Effective mass along ∇y from the ground state's density, in a rectangular lattice with plane group pg

In the infinite continuum, H = −∇² + (∇²√ρ)/√ρ has ground state √ρ, where

ρ = 1 − 0.15 C₁ + 0.7 C₂ + 0.5 C₃
C₁ = cos x
C₂ = sin x sin y
C₃ = sin 2x cos y

The coordinates are the phases of the reciprocal basis vectors, in which ∇² = ∂x² + 1.5∂y². For small k along ∇y the lowest band is φ|k|². Bound φ = m/m*, which is also a mean-field condensate's superfluid fraction at this density.

Bounds are rounded outwards (lower ones down, upper ones up). Percentages come from the printed numbers.

For periodic u, the state √ρ exp(iκ(y + u)) has energy κ²J, where J = ⟨ρ|∇(y + u)|²⟩ is a mean over the cell. The best u is exact to order κ², so φ = min J/1.5. Subdividing the cell proves 0.17 ≤ ρ ≤ 1.83, so φ ≥ 0.17. By Cauchy–Schwarz, any conserved current also gives a lower bound. A uniform one gives φ ≥ 1/⟨1/ρ⟩ ≥ 0.74, and straight streamlines (Leggett) the mean of each line's harmonic mean, φ ≥ 0.78. At fixed y, ρ averages to 1, so no u(y) improves on φ ≤ 1.

Any u has a residual r = ∇·ρ∇(y + u), and correcting it would lower J by exactly ⟨r (−∇·ρ∇)⁻¹ r⟩. Replacing ρ there by its extremes puts the minimum between J − R/0.17 and J − R/1.83, where R = ⟨r (−∇²)⁻¹ r⟩. These twelve waves are needed, with −∇²f = tf:

wave | t | mean square
f₁ = sin x cos y | 2.5 | 1/4
f₂ = sin 2x sin y | 5.5 | 1/4
f₃ = cos x | 1 | 1/2
f₄ = sin x sin y | 2.5 | 1/4
f₅ = sin 2x cos y | 5.5 | 1/4
f₆ = sin 2y | 6 | 1/2
f₇ = cos x cos 2y | 7 | 1/4
f₈ = cos 3x | 9 | 1/2
f₉ = cos 2x sin 2y | 10 | 1/4
f₁₀ = sin 3x sin y | 10.5 | 1/4
f₁₁ = cos 3x cos 2y | 15 | 1/4
f₁₂ = cos 4x sin 2y | 22 | 1/4

∇y·∇C₁ = 0, ∇y·∇C₂ = 1.5 f₁ and ∇y·∇C₃ = −1.5 f₂. So u = 0 has r = 1.05 f₁ − 0.75 f₂ and R = 1.05²×(1/4)/2.5 + 0.75²×(1/4)/5.5 ≈ 0.1358, giving 0.46 ≤ φ ≤ 0.96, which gains nothing from below. Next vary u in f₁ and f₂.

−∇·(C₁∇f₁) = (7/4) f₅
−∇·(C₂∇f₁) = (3/4) f₆ − (5/4) f₉
−∇·(C₃∇f₁) = −(1/4) f₃ + (1/2) f₇ − (3/4) f₈ − (3/2) f₁₁
−∇·(C₁∇f₂) = (7/4) f₄ + (15/4) f₁₀
−∇·(C₂∇f₂) = (1/2) f₃ − (5/4) f₇ − (3/2) f₈ + (9/4) f₁₁
−∇·(C₃∇f₂) = (3/4) f₆ − (11/4) f₁₂

With coefficients c₁ and c₂, J = 1.5 − 0.525 c₁ + 0.375 c₂ + 0.625 c₁² + 1.375 c₂². Near its minimum, u = 0.42 f₁ − 0.14 f₂ has J ≈ 1.3642 and
r = 0.02 f₂ + 0.1015 f₃ − 0.03675 f₄ + 0.11025 f₅ − 0.168 f₆ − 0.2275 f₇ + 0.0105 f₈ + 0.3675 f₉ − 0.07875 f₁₀ + 0.5355 f₁₁ − 0.1925 f₁₂.
Then R ≈ 0.0188 (its largest parts being 27% from f₃, 25% from f₁₁ and 18% from f₉), so 0.835 ≤ φ ≤ 0.903. The best u has the symmetry of ∇y·∇ρ, and all such waves up to a cutoff give:

symmetrized waves in u | J/1.5 ≤ | φ ≥ | φ ≤ | width/(1 − φ) | time
6 with t ≤ 5.5 | 0.906 | 0.849 | 0.901 | 48% | 0.9 ms
15 with t ≤ 10.5 | 0.900 | 0.869 | 0.897 | 26% | 0.7 ms
35 with t ≤ 26.5 | 0.8933 | 0.8887 | 0.8929 | 3.9% | 0.7 ms
81 with t ≤ 62.5 | 0.89218 | 0.89195 | 0.89216 | 0.19% | 1 ms
180 with t ≤ 144 | 0.8921146 | 0.8921068 | 0.8921139 | 0.0066% | 2 ms
399 with t ≤ 310 | 0.89211230 | 0.89211223 | 0.89211229 | 5.6×10⁻⁵% | 10 ms

So 1.12093512 ≤ m*/m ≤ 1.12093520. Second order in ρ − 1 gives 1 − 0.1358/1.5, which is provably too high, by about 16% of 1 − φ. Along ∇x, φ lies in [0.877, 0.878], so that direction is heavier.

Changing the modulation gives:

ρ | second order | certified φ
1 − 0.075 C₁ + 0.35 C₂ + 0.25 C₃ | 0.977 | [0.976, 0.977]
1 + 0.7 C₂ + 0.5 C₃ | 0.909 | [0.893, 0.894]
1 − 0.15 C₁ + 0.5 C₃ | 0.983 | [0.982, 0.983]
1 − 0.15 C₁ + 0.7 C₂ | 0.927 | [0.919, 0.920]